A trapped particle with a non-parabolic dispersion

A particle on the line has the energy K + 4x², with ħ = 1 and K = 36p² + 36|p|, where p is its momentum. Enclose its lowest level, written 4E₀.

Bounds are rounded outwards (lower ones down, upper ones up). Gaps and percentages come from the rounded numbers as printed.

In momentum space the trap acts as the kinetic energy and K as the potential. Renaming p as x and dividing by 4 gives H = −d²/dx² + V. Here V = 9x² + 9|x|. The ground state has no node, so work among even states. By symmetry all formulas are written for x > 0.

For real W(x), integrating ‖ψ′ + Wψ‖² by parts gives H = A†A + U, with A = d/dx + W and U = V + W′ − W² (W(0) = 0 leaves no boundary term). As A†A ≥ 0, E₀ ≥ inf U, and a number lies under U if the difference can be written with no negative term.

With W = ax, U = (9 − a²)x² + 9x + a, and inf U is largest near a = 3.00. For W = 3x,
  W′ = 3 and W² = 9x²
  U = 9x + 3
  U − 3 = 9x ≥ 0
so E₀ ≥ 3.

Upper bound. The mean energy of any trial state is at least E₀. The state ψ = e^(−a²x²/2) has ⟨xⁿ⁺²⟩/⟨xⁿ⟩ = (n + 1)/(2a²) and ⟨x⟩ = 1/(√π·a), and kinetic energy a²/2. So ⟨H⟩ = a²/2 + 9/(2a²) + 9/(√π·a), which has a minimum near a = 2.11, and a = 2 gives E₀ ≤ 2 + 9/8 + 9/(2√π) = 25/8 + 9/(2√π) < 5.664.

So 3.000 ≤ E₀ ≤ 5.664, a gap of 47% of the zero-point energy. Numerically (uncertified) E₀ ≈ 5.6337. On the same scale the lower bound misses it by 47%, and the upper by 0.54%.